A one-dimensional cluster A₆B with contact forces

The real line holds six bosons A of mass 4 and one particle B of mass 5. H = Σpᵢ²/2mᵢ + Σgᵢⱼδ(xᵢ − xⱼ) over 21 pairs (ħ = 1), where g(AA) = −3 and g(AB) = −1. Is A₆B stable, and where is the bottom E of its spectrum?

Decimal bounds, including those on the margin of stability, are rounded outwards (lower ones down, upper ones up). Percentages come from the printed bounds.

A pair of reduced mass μ has the cusp exp(−κ|x|), with κ = −μg: κ(AA) = 3 × 2 = 6 and κ(AB) = 1 × 20/9 = 20/9. So A₂ is bound at −½ × 6 × 3 = −9 and AB is bound at −½ × 20/9 × 1 = −10/9.

Hall–Post: the internal kinetic energy is the sum of the pairs' relative ones with weights (mᵢ + mⱼ)/29, and each weight divides that pair's energy. That gives E ≥ −15 × 9/(8/29) − 6 × (10/9)/(9/29) = −110345/216 ≥ −510.8565.

Barta: E is at least the least Hψ/ψ of any positive ψ. The product ψ of the 21 cusps cancels every δ, and decays in each gap at the rate a = Σκ of the pairs spanning it. With vᵢ = −∂ᵢ ln ψ/mᵢ, the four orderings up to reflection have
ordering | a | v | Hψ/ψ = −Σ½mv² | probability
AAAAAAB | 290/9, 472/9, 182/3, 512/9, 370/9, 40/3 | −145/18, −91/18, −37/18, 17/18, 71/18, 125/18, 8/3 | −21025/162 − 8281/162 − 1369/162 − 289/162 − 5041/162 − 15625/162 − 160/9 = −9085/27 | 0.5290
AAAAABA | 290/9, 472/9, 182/3, 512/9, 370/9, 290/9 | −145/18, −91/18, −37/18, 17/18, 71/18, 16/9, 145/18 | −21025/162 − 8281/162 − 1369/162 − 289/162 − 5041/162 − 640/81 − 21025/162 = −29155/81 | 0.2189
AAAABAA | 290/9, 472/9, 182/3, 512/9, 472/9, 290/9 | −145/18, −91/18, −37/18, 17/18, 8/9, 91/18, 145/18 | −21025/162 − 8281/162 − 1369/162 − 289/162 − 160/81 − 8281/162 − 21025/162 = −30295/81 | 0.1716
AAABAAA | 290/9, 472/9, 182/3, 182/3, 472/9, 290/9 | −145/18, −91/18, −37/18, 0, 37/18, 91/18, 145/18 | −21025/162 − 8281/162 − 1369/162 − 1369/162 − 8281/162 − 21025/162 = −10225/27 | 0.0805
The least value, in AAABAAA, proves E ≥ −10225/27 ≥ −378.7038. The probabilities go as 1/Πa, halved for AAABAAA with no separate mirror image, and averaging with their unrounded values gives E ≤ −49555/141 ≤ −351.4539.

The v need not be a gradient. Squaring ∂ᵢ + mᵢvᵢ proves E ≥ −max Σ½mv² whenever the separation speeds of two neighbours, before and after their exchange, add up to at least −2g: 6 for AA and 2 for AB. The optimum rounds to this, with v reversed and negated in mirror images.
ordering | v | Σ½mv²
AAAAAAB | −8.24, −5.24, −2.24, 0.76, 3.76, 6.76, 3.56 | 353.2552
AAAAABA | −8.11, −5.11, −2.11, 0.89, 3.89, 2.37, 7.57 | 353.17305
AAAABAA | −7.97, −4.97, −1.97, 1.03, 1.19, 4.71, 7.71 | 353.12385
AAABAAA | −7.84, −4.84, −1.84, 0, 1.84, 4.84, 7.84 | 353.1072
In AAAAAAB, for instance, AA has 2 × 3 = 6 and AB has −3.2 + 5.2 = 2 with AAAAABA. Hence E ≥ −353.2552.

For an upper bound, let the rate in a gap depend freely on the two groups that it separates: a = 32 for A–A₅B, 17 for B–A₆, 52.4 for A₂–A₄B, 43.4 for AB–A₅, 61.1 for A₃–A₃B and 58.1 for A₂B–A₄.
ordering | probability, rounded to sum to 1 | v | Σ½mv² | contacts Σga
AAAAAAB | 0.4586 | −8, −5.1, −2.175, 0.75, 3.675, 6.6, 3.4 | 333.6 | −96 − 157.2 − 183.3 − 174.3 − 130.2 − 17 = −758
AAAAABA | 0.2436 | −8, −5.1, −2.175, 0.75, 3.675, 2.28, 8 | 358.6 | −96 − 157.2 − 183.3 − 174.3 − 43.4 − 32 = −686.2
AAAABAA | 0.2018 | −8, −5.1, −2.175, 0.75, 1.14, 5.1, 8 | 373.9 | −96 − 157.2 − 183.3 − 58.1 − 52.4 − 96 = −643
AAABAAA | 0.0960 | −8, −5.1, −2.175, 0, 2.175, 5.1, 8 | 379.0 | −96 − 157.2 − 61.1 − 61.1 − 157.2 − 96 = −628.6
The unrounded entries give E ≤ −352.6939, and sums of 3, 8 and 24 such functions, which lack in–out correlation between identical particles, give −352.7310, −352.7666 and −352.7945 (1.2 s).

Against E ≤ −352.7945, relative gaps are 45% for Hall–Post, 7.3% for Barta and 0.11% for the unrounded v, whose bound is −353.1911 (20 ms). Uncertified, the optimum's multipliers (and the trial state) give probability 0.430 (0.454) to AAAAAAB, 0.253 (0.245) to AAAAABA and 0.214 (0.204) to AAAABAA, the trial state's three likeliest orderings, while ⟨δ⟩ is 14.35 (14.33) for AA and 10.07 (10.01) for AB.

The same bound on the fragments gives thresholds of −315 for B + A₆, at least −206.5645 for A + A₅B, −1630/9 for AB + A₅, at least −116.0436 for A₂ + A₄B, at least −103.3180 for A₂B + A₄ and at least −81.6283 for A₃ + A₃B. So A₆B is stable, by at least 37.7945 and at most 38.1911, against B + A₆.